Anticommuting sets for the Majorana–Hubbard model on a wheel with five spokes

The γᵢ are Hermitian, with γᵢγⱼ + γⱼγᵢ = 2δᵢⱼ, and act on 8 states, of both fermion parities. A string is a Hermitian product such as iγ₁γ₂, and squares to 1. Enclose the lowest eigenvalue E₀ of
  (a) H = 3iγ₁γ₂ + 3iγ₁γ₅ − iγ₁γ₆ + 3iγ₂γ₃ − iγ₂γ₆ + 3iγ₃γ₄ − iγ₃γ₆ + 3iγ₄γ₅ − iγ₄γ₆ − iγ₅γ₆ − γ₁γ₄γ₅γ₆ − γ₂γ₃γ₅γ₆ − γ₃γ₄γ₅γ₆
  (b) H = iγ₁γ₂ + iγ₁γ₅ − iγ₁γ₆ + iγ₂γ₃ − iγ₂γ₆ + iγ₃γ₄ − iγ₃γ₆ + iγ₄γ₅ − iγ₄γ₆ − iγ₅γ₆ − 2γ₁γ₄γ₅γ₆ − 2γ₃γ₄γ₅γ₆

Bounds are rounded outwards (lower ones down, upper ones up). Percentages come from the rounded numbers as printed.

(a) Giving each term its own lowest eigenvalue, E₀ ≥ −23. These terms anticommute:
  iγ₁γ₂ with iγ₁γ₅, iγ₁γ₆, iγ₂γ₃, iγ₂γ₆, γ₁γ₄γ₅γ₆, γ₂γ₃γ₅γ₆
  iγ₁γ₅ with iγ₁γ₆, iγ₄γ₅, iγ₅γ₆, γ₂γ₃γ₅γ₆, γ₃γ₄γ₅γ₆
  iγ₁γ₆ with iγ₂γ₆, iγ₃γ₆, iγ₄γ₆, iγ₅γ₆, γ₂γ₃γ₅γ₆, γ₃γ₄γ₅γ₆
  iγ₂γ₃ with iγ₂γ₆, iγ₃γ₄, iγ₃γ₆, γ₃γ₄γ₅γ₆
  iγ₂γ₆ with iγ₃γ₆, iγ₄γ₆, iγ₅γ₆, γ₁γ₄γ₅γ₆, γ₃γ₄γ₅γ₆
  iγ₃γ₄ with iγ₃γ₆, iγ₄γ₅, iγ₄γ₆, γ₁γ₄γ₅γ₆, γ₂γ₃γ₅γ₆
  iγ₃γ₆ with iγ₄γ₆, iγ₅γ₆, γ₁γ₄γ₅γ₆
  iγ₄γ₅ with iγ₄γ₆, iγ₅γ₆, γ₂γ₃γ₅γ₆
  iγ₄γ₆ with iγ₅γ₆, γ₂γ₃γ₅γ₆
  γ₁γ₄γ₅γ₆ with γ₃γ₄γ₅γ₆
  γ₂γ₃γ₅γ₆ with γ₃γ₄γ₅γ₆
A sum Σ aP of mutually anticommuting strings squares to Σ a², so it is at least −√(Σ a²). Splitting the terms into such groups,
  3iγ₁γ₂ + 3iγ₁γ₅ − iγ₁γ₆ − γ₂γ₃γ₅γ₆ ≥ −√(9 + 9 + 1 + 1) = −2√5
  3iγ₂γ₃ + 3iγ₃γ₄ − iγ₃γ₆ ≥ −√(9 + 9 + 1) = −√19
  3iγ₄γ₅ − iγ₄γ₆ − iγ₅γ₆ ≥ −√(9 + 1 + 1) = −√11
  −iγ₂γ₆ − γ₁γ₄γ₅γ₆ − γ₃γ₄γ₅γ₆ ≥ −√(1 + 1 + 1) = −√3
and E₀ ≥ −√3 − 2√5 − √11 − √19 ≥ −13.8798.

Putting a = ⟨P⟩ gives Σ⟨P⟩² ≤ 1 on any such set. These inequalities can be added with weights, even where the sets overlap. The weighted sets
  4 × {iγ₁γ₂, iγ₂γ₃, iγ₂γ₆}
  5 × {iγ₂γ₃, iγ₃γ₄, iγ₃γ₆}
  4 × {iγ₁γ₅, iγ₄γ₅, iγ₅γ₆}
  5 × {iγ₁γ₂, iγ₁γ₅, iγ₁γ₆, γ₂γ₃γ₅γ₆}
  5 × {iγ₃γ₄, iγ₄γ₅, iγ₄γ₆, γ₂γ₃γ₅γ₆}
  3 × {iγ₂γ₆, γ₁γ₄γ₅γ₆, γ₃γ₄γ₅γ₆}
add up to 9⟨iγ₁γ₂⟩² + 9⟨iγ₁γ₅⟩² + 5⟨iγ₁γ₆⟩² + 9⟨iγ₂γ₃⟩² + 7⟨iγ₂γ₆⟩² + 10⟨iγ₃γ₄⟩² + 5⟨iγ₃γ₆⟩² + 9⟨iγ₄γ₅⟩² + 5⟨iγ₄γ₆⟩² + 4⟨iγ₅γ₆⟩² + 3⟨γ₁γ₄γ₅γ₆⟩² + 10⟨γ₂γ₃γ₅γ₆⟩² + 3⟨γ₃γ₄γ₅γ₆⟩² ≤ 26. By Cauchy–Schwarz, with each squared coupling divided by its coefficient in that sum,
  ⟨H⟩² ≤ 26·(9/9 + 9/9 + 1/5 + 9/9 + 1/7 + 9/10 + 1/5 + 9/9 + 1/5 + 1/4 + 1/3 + 1/10 + 1/3) = 36361/210,
so E₀ ≥ −13.1586.

For an upper bound, start from the state with iγ₁γ₂ = iγ₄γ₅ = −1, iγ₃γ₆ = 1. With c = cos θ and s = sin θ, U = exp(iθG/2) has U†PU = cP + i·sPG if P anticommutes with G. Apply U in turn for
  G = iγ₂γ₆, c₁ = 21/29, s₁ = −20/29
  G = iγ₄γ₆, c₂ = 4/5, s₂ = 3/5
  G = iγ₁γ₄, c₃ = 24/25, s₃ = −7/25
Only products of the fixed strings have nonzero means in the starting state, so ⟨iγ₁γ₂⟩ = −c₁c₃ = −504/725, ⟨iγ₁γ₅⟩ = c₂s₃ = −28/125, ⟨iγ₁γ₆⟩ = −s₁c₂c₃ = 384/725, ⟨iγ₂γ₃⟩ = s₁ = −20/29, ⟨iγ₂γ₆⟩ = 0, ⟨iγ₃γ₄⟩ = −c₁s₂c₃ = −1512/3625, ⟨iγ₃γ₆⟩ = c₁c₂ = 84/145, ⟨iγ₄γ₅⟩ = −c₂c₃ = −96/125, ⟨iγ₄γ₆⟩ = −s₁c₂s₃ = −112/725, ⟨iγ₅γ₆⟩ = s₂ = 3/5, ⟨γ₁γ₄γ₅γ₆⟩ = −s₁ = 20/29, ⟨γ₂γ₃γ₅γ₆⟩ = −s₁s₂ = 12/29, ⟨γ₃γ₄γ₅γ₆⟩ = c₁c₃ = 504/725. This gives ⟨H⟩ = 3·(−504/725) + 3·(−28/125) − 384/725 + 3·(−20/29) + 3·(−1512/3625) − 84/145 + 3·(−96/125) + 112/725 − 3/5 − 20/29 − 12/29 − 504/725 ≤ −11.7348.

Hence −13.1586 ≤ E₀ ≤ −11.7348, a gap of 12% of the trial energy's depth below the spectrum's mean (at 0). Numerically (uncertified) E₀ ≈ −11.8443, so the lower bound has 92% of the slack. In the numerical ground state the sets have Σ⟨P⟩² ≈ 0.96, 1.00, 0.99, 1.00, 0.97, 0.96. Equality in the bound would need, among other things, ⟨iγ₁γ₅⟩ ≈ −0.66, ⟨iγ₄γ₆⟩ ≈ 0.40 and ⟨iγ₂γ₆⟩ ≈ 0.28, where that state has −0.25, −0.16 and −0.11.

(b) Term by term, E₀ ≥ −14. These terms anticommute:
  iγ₁γ₂ with iγ₁γ₅, iγ₁γ₆, iγ₂γ₃, iγ₂γ₆, γ₁γ₄γ₅γ₆
  iγ₁γ₅ with iγ₁γ₆, iγ₄γ₅, iγ₅γ₆, γ₃γ₄γ₅γ₆
  iγ₁γ₆ with iγ₂γ₆, iγ₃γ₆, iγ₄γ₆, iγ₅γ₆, γ₃γ₄γ₅γ₆
  iγ₂γ₃ with iγ₂γ₆, iγ₃γ₄, iγ₃γ₆, γ₃γ₄γ₅γ₆
  iγ₂γ₆ with iγ₃γ₆, iγ₄γ₆, iγ₅γ₆, γ₁γ₄γ₅γ₆, γ₃γ₄γ₅γ₆
  iγ₃γ₄ with iγ₃γ₆, iγ₄γ₅, iγ₄γ₆, γ₁γ₄γ₅γ₆
  iγ₃γ₆ with iγ₄γ₆, iγ₅γ₆, γ₁γ₄γ₅γ₆
  iγ₄γ₅ with iγ₄γ₆, iγ₅γ₆
  iγ₄γ₆ with iγ₅γ₆
  γ₁γ₄γ₅γ₆ with γ₃γ₄γ₅γ₆
Grouping the terms,
  iγ₁γ₂ + iγ₁γ₅ − iγ₁γ₆ ≥ −√(1 + 1 + 1) = −√3
  iγ₂γ₃ + iγ₃γ₄ − iγ₃γ₆ ≥ −√(1 + 1 + 1) = −√3
  iγ₄γ₅ − iγ₄γ₆ − iγ₅γ₆ ≥ −√(1 + 1 + 1) = −√3
  −iγ₂γ₆ − 2γ₁γ₄γ₅γ₆ − 2γ₃γ₄γ₅γ₆ ≥ −√(1 + 4 + 4) = −3
and E₀ ≥ −3 − 3√3 ≥ −8.1962.

The weighted sets
  3 × {iγ₁γ₂, iγ₁γ₅, iγ₁γ₆}
  1 × {iγ₁γ₂, iγ₂γ₃, iγ₂γ₆}
  3 × {iγ₂γ₃, iγ₃γ₄, iγ₃γ₆}
  2 × {iγ₃γ₄, iγ₄γ₅, iγ₄γ₆}
  2 × {iγ₁γ₅, iγ₄γ₅, iγ₅γ₆}
  3 × {iγ₁γ₆, iγ₂γ₆, iγ₃γ₆, iγ₄γ₆, iγ₅γ₆}
  8 × {iγ₂γ₆, γ₁γ₄γ₅γ₆, γ₃γ₄γ₅γ₆}
add up to 4⟨iγ₁γ₂⟩² + 5⟨iγ₁γ₅⟩² + 6⟨iγ₁γ₆⟩² + 4⟨iγ₂γ₃⟩² + 12⟨iγ₂γ₆⟩² + 5⟨iγ₃γ₄⟩² + 6⟨iγ₃γ₆⟩² + 4⟨iγ₄γ₅⟩² + 5⟨iγ₄γ₆⟩² + 5⟨iγ₅γ₆⟩² + 8⟨γ₁γ₄γ₅γ₆⟩² + 8⟨γ₃γ₄γ₅γ₆⟩² ≤ 22. By Cauchy–Schwarz,
  ⟨H⟩² ≤ 22·(1/4 + 1/5 + 1/6 + 1/4 + 1/12 + 1/5 + 1/6 + 1/4 + 1/5 + 1/5 + 4/8 + 4/8) = 979/15,
so E₀ ≥ −8.0788.

For an upper bound, start from the state with iγ₂γ₃ = iγ₄γ₅ = −1, iγ₁γ₆ = 1. Apply U in turn for
  G = iγ₂γ₆, c₁ = 21/29, s₁ = 20/29
  G = iγ₄γ₆, c₂ = 4/5, s₂ = 3/5
Then ⟨iγ₁γ₂⟩ = −s₁ = −20/29, ⟨iγ₁γ₅⟩ = ⟨iγ₂γ₆⟩ = ⟨iγ₄γ₆⟩ = 0, ⟨iγ₁γ₆⟩ = c₁c₂ = 84/145, ⟨iγ₂γ₃⟩ = −c₁ = −21/29, ⟨iγ₃γ₄⟩ = −s₁s₂ = −12/29, ⟨iγ₃γ₆⟩ = s₁c₂ = 16/29, ⟨iγ₄γ₅⟩ = −c₂ = −4/5, ⟨iγ₅γ₆⟩ = s₂ = 3/5, ⟨γ₁γ₄γ₅γ₆⟩ = c₁ = 21/29, ⟨γ₃γ₄γ₅γ₆⟩ = s₁ = 20/29. This gives ⟨H⟩ = −20/29 − 84/145 − 21/29 − 12/29 − 16/29 − 4/5 − 3/5 − 2·(21/29) − 2·(20/29) = −1042/145 ≤ −7.1862.

Hence −8.0788 ≤ E₀ ≤ −7.1862, a gap of 12% of the trial energy's depth below the spectrum's mean (at 0). Numerically E₀ ≈ −7.3252, so the lower bound has 84% of the slack. In the ground state the sets have Σ⟨P⟩² ≈ 0.91, 0.98, 0.97, 0.91, 0.97, 1.00, 0.98. Equality in the bound would need, among other things, ⟨iγ₁γ₅⟩ ≈ −0.54, ⟨iγ₄γ₆⟩ ≈ 0.54 and ⟨iγ₂γ₆⟩ ≈ 0.23, where that state has 0.07, 0.13 and 0.10.